Two electrons in an elliptic quantum dot in a magnetic field

Two electrons in a trap with frequencies 1 and 1.8, and a magnetic field of cyclotron frequency 1.5, have the relative Hamiltonian H = p² + ¼[1.5625x² + 3.8025y²] − 0.75L + λ/r on ℝ², in oscillator units, with λ = 4 and L the angular momentum. E₁ ≤ E₂ ≤ … are its triplet levels that are odd under inversion.

Bounds, including ρ, are rounded outwards (lower ones down, upper ones up), and the starting bound on E₉ is lowered by a further 0.001. Gaps come from the printed numbers.

At λ = 0 the modes have frequencies ½[√(2.8² + 1.5²) ∓ √(0.8² + 1.5²)], so the levels 0.73824(i + ½) + 2.43824(j + ½), with i + j odd, begin with 2.3265 at (1, 0), 3.8030 at (3, 0), 4.0265 at (0, 1), 5.2794 at (5, 0), 5.5030 at (2, 1), 6.7559 at (7, 0), 6.9794 at (4, 1), 7.2030 at (1, 2) and 8.2324 at (9, 0). The tangent 4/r ≥ 6/2.22 − 2r²/2.22³ takes 0.7312 off each squared trap frequency, leaving modes 0.3714 and 2.2113. So E₁ ≥ 4.365 from 2.7027 + 1.5 × 0.3714 + 0.5 × 2.2113 and E₂ ≥ 5.108 from 2.7027 + 3.5 × 0.3714 + 0.5 × 2.2113.

Trial functions are rᵏ exp(ilθ) exp(−0.4r²), with θ the angle from the x axis and |l| ≤ k ≤ D. H sends rᵏ to (l² − k²)rᵏ⁻² + λrᵏ⁻¹ + (1.6k + 1.6 − 0.75l)rᵏ + (0.310625 − 0.56 cos²θ)rᵏ⁺², and between l = −1, 1 and 3, cos²θ has diagonal 1/2, 1/2, 1/2 and couplings 1/4 and 1/4.

Levels rise with λ, and if Eₙ₊₁ ≥ ρ, a state with mean η < ρ and variance σ² proves Eₙ ≥ η − σ²/(ρ − η). So start from E₉ ≥ 8.231, and raise λ while the Ritz value of E₈ (D = 28) stays under that.
λ | Ritz values just below η | η − σ²/(ρ − η) | from here on
1.5 | 5.88, 6.37, 7.26, 7.69 | 8.1539 − (7.4×10⁻¹⁰)/(8.231 − 8.1539) | E₈ ≥ 8.153
2.4 | 5.78, 6.23, 6.85, 7.56 | 8.0978 − (8.2×10⁻⁹)/(8.153 − 8.0978) | E₇ ≥ 8.097
3.8 | 5.66, 6.65, 6.80, 7.54 | 8.0301 − (3.6×10⁻⁷)/(8.097 − 8.0301) | E₆ ≥ 8.03
4 | 4.76, 5.75, 6.76, 6.90 | 7.6386 − (3.9×10⁻¹⁰)/(8.03 − 7.6386) | E₅ ≥ 7.638
4 | 4.76, 5.75, 6.76 | 6.8968 − (3.8×10⁻⁹)/(7.638 − 6.8968) | E₄ ≥ 6.896

At λ = 4, take ρ = 6.896. On the lowest three Ritz vectors, each negative eigenvalue μ of H − ρ against (H − ρ)² gives one of Lehmann's lower bounds ρ + 1/μ, from E₃ down. E₁'s gap is relative to its Coulomb shift 2.44.
D | functions | E₃ | E₂ | E₁ | σ² for E₁ | gap | time
4 | 12 | [5.93, 6.83] | [5.10, 6.30] | [4.35, 4.86] | 0.18 | 21% | 10 ms
6 | 24 | [6.60, 6.80] | [5.56, 5.91] | [4.740, 4.780] | 0.053 | 1.6% | 20 ms
8 | 40 | [6.57, 6.79] | [5.66, 5.79] | [4.7578, 4.7645] | 0.011 | 0.27% | 20 ms
12 | 84 | [6.63, 6.77] | [5.7497, 5.7552] | [4.76192, 4.76203] | 0.00020 | 0.0045% | 50 ms
16 | 144 | [6.7536, 6.7590] | [5.754266, 5.754350] | [4.76200051, 4.76200144] | 2.0×10⁻⁶ | 3.8×10⁻⁵% | 80 ms
24 | 312 | [6.75885155, 6.75885252] | [5.754339849, 5.754339856] | [4.762001258, 4.762001259] | 7.6×10⁻¹¹ | 4.1×10⁻⁸% | 0.21 s
For E₁ alone, ρ = 5.108 would have served too. E₁'s trial state has weights 0.0011, 0.0558, 0.6298, 0.2623, 0.0451, 0.0053, 0.0005 in l = −3, −1, 1, 3, 5, 7, 9, and under 0.0001 in each other l.